The ground-state spin of Cr₉Cu₆ as a polyhedron of 1 triangle, 6 quadrilaterals, 3 pentagons and 1 hexagon

Sites 1, 4, 5, 6, 14, 15 are Cu²⁺ (s = 1/2); sites 2, 3, 7…13 are Cr³⁺ (s = 3/2). H = Σ J Sᵢ·Sⱼ over 24 bonds (model values, cm⁻¹):
J = 40 on 1–4, 1–14, 4–5, 5–6, 6–15, 14–15
J = 20 on 1–2, 3–4, 5–8, 6–7, 12–15, 13–14
J = 6 on 2–3, 2–10, 3–9, 7–8, 7–11, 8–9, 9–10, 9–11, 10–11, 10–13, 11–12, 12–13
Without diagonalizing, which total spin from 1/2 to 33/2 has the least energy E(S)? M is the total Sᶻ.

Bounds are rounded outwards (lower ones down, upper ones up). Differences and the percentage come from the printed bounds.

Lieb–Mattis fails on the loop 9–10–11–9, with its 3 antiferromagnetic bonds. A best collinear state turns 2, 4, 5, 7, 9, 12, 14 down and frustrates 4–5, 6–15, 10–11, 10–13, for an energy −312 + 2×47 = −218 and |M| = 3/2. A matrix-product state certifies E(1/2) ≤ −336.83. Any sector with a lower bound above that is out.

Split H − (123/4)M into solvable pieces and their symmetry images, whose minima add up to a lower bound. S(A) sums the spins on the sites A, and a ⊗ b → c gives the sizes of two spins and of their sum. M′ is a piece's own M:
  (27/8) S₁·S₄ − (27/8)M′ is least at 1/2 ⊗ 1/2 → 0: (27/8)×(−3/4) − (27/8)×0 = −81/32; likewise S₅·S₆ and S₁₄·S₁₅
  (75/8) S₁·S₁₄ − (75/8)M′ is least at 1/2 ⊗ 1/2 → 0: (75/8)×(−3/4) − (75/8)×0 = −225/32; likewise S₄·S₅ and S₆·S₁₅
  (9/2) S₂·S₁₀ − 9M′ is least at 3/2 ⊗ 3/2 → 1: (9/2)×(−11/4) − 9×1 = −171/8; likewise S₃·S₉, S₇·S₁₁, S₈·S₉, S₁₀·S₁₃ and S₁₁·S₁₂
  (21/16) S₁·S(4,14) is least at 1/2 ⊗ 1 → 1/2: (21/16)×(−1) = −21/16; likewise S₄·S(1,5), S₅·S(4,6), S₆·S(5,15), S₁₄·S(1,15) and S₁₅·S(6,14)
  14 S₁·S(2,4,14) is least at 1/2 ⊗ 5/2 → 2: 14×(−7/4) = −49/2 [6 images]
  (3/2) S₉·S(3,8) − (15/4)M′ is least at 3/2 ⊗ 3 → 3/2: (3/2)×(−6) − (15/4)×(3/2) = −117/8; likewise S₁₀·S(2,13) and S₁₁·S(7,12)
  3 S(9,10,11)² − 9M′ is least at spin 1/2: 3×(3/4) − 9×(1/2) = −9/4
  6 S(1,3)·S(2,4) − 18M′ is least at 2 ⊗ 2 → 2: 6×(−3) − 18×2 = −54; likewise S(5,7)·S(6,8) and S(12,14)·S(13,15)
Bonds in several pieces get their full J: 14 + 6 = 20 on 1–2; 2×14 + 6 + 27/8 + 2×21/16 = 40 on 1–4; 2×14 + 75/8 + 2×21/16 = 40 on 1–14; 9/2 + 3/2 = 6 on 2–10 (and bonds equivalent by symmetry). The pieces' fields total 18 + 75/8 + 27/8 = 123/4 on 1, 4, 5, 6, 14, 15; 18 + 9 + 15/4 = 123/4 on 2, 3, 7, 8, 12, 13; 3×9 + 15/4 = 123/4 on 9, 10, 11. Subtract the squares' s(s+1) terms, 135/4. The sum is −3×81/32 − 3×225/32 − 6×171/8 − 6×21/16 − 6×49/2 − 3×117/8 − 9/4 − 3×54 − 135/4 = −8859/16, so at M = S, E(S) ≥ −8859/16 + (123/4)S. That reaches −336.83 at S ≈ 7.05, and excludes S ≥ 15/2.

A moment bound minimizes ⟨H⟩ requiring only ⟨O†O⟩ ≥ 0 for spin polynomials O of a given degree (at degree 3, scalars and vectors on connected sites), and that S² acts as S(S+1) in the moments used. Optimality adds two facts about a sector's lowest state: ⟨[H, Sᵢ·Sⱼ×Sₖ]⟩ = 0, and ⟨[O, [H, O]]⟩ ≥ 0 for O = Σ c Sᵢ·Sⱼ. Certified bounds on E(S) (costs are for S = 1/2), with a dash where one wasn't run:
S | multiplets | degree 1 (21 moments, <0.1 s) ≥ | degree 2 (883, 2 s) ≥ | + optimality (883, 3 s) ≥ | + degree 3 (3569, 26 s) ≥ | trial ≤
1/2 | 130,202 | −534.25 | −346.17 | −344.00 | −339.72 | −336.83
3/2 | 234,220 | −529.01 | −341.23 | −338.99 | −334.58 | −329.71
5/2 | 294,156 | −520.24 | −332.65 | – | – | –
7/2 | 305,212 | −507.95 | −320.42 | – | – | –
9/2 | 275,324 | −492.10 | −304.47 | – | – | –
11/2 | 220,428 | −472.66 | −284.71 | – | – | –
13/2 | 157,976 | −449.58 | −261.07 | – | – | –
The spins not listed are already excluded.

Degree 1 removes none; degree 2 removes S = 5/2 to 13/2; optimality removes none; degree 3 removes S = 3/2. E(1/2) is enclosed to 2.89 cm⁻¹ (0.86% of 336.83). So the ground state has S = 1/2, and not the collinear 3/2. The lowest level of another spin lies between −334.58 + 336.83 = 2.25 and −329.71 + 339.72 = 10.01 cm⁻¹ higher.

Uncertified, symmetrized ⟨Sᵢ·Sⱼ⟩ at S = 1/2 in the last relaxation (trial state in brackets), for one bond of each symmetry class: −0.94 (−0.96) on 1–2, −0.41 (−0.41) on 1–4, −0.17 (−0.14) on 1–14, −2.81 (−2.80) on 2–3, −2.28 (−2.25) on 2–10, −1.39 (−1.35) on 9–10.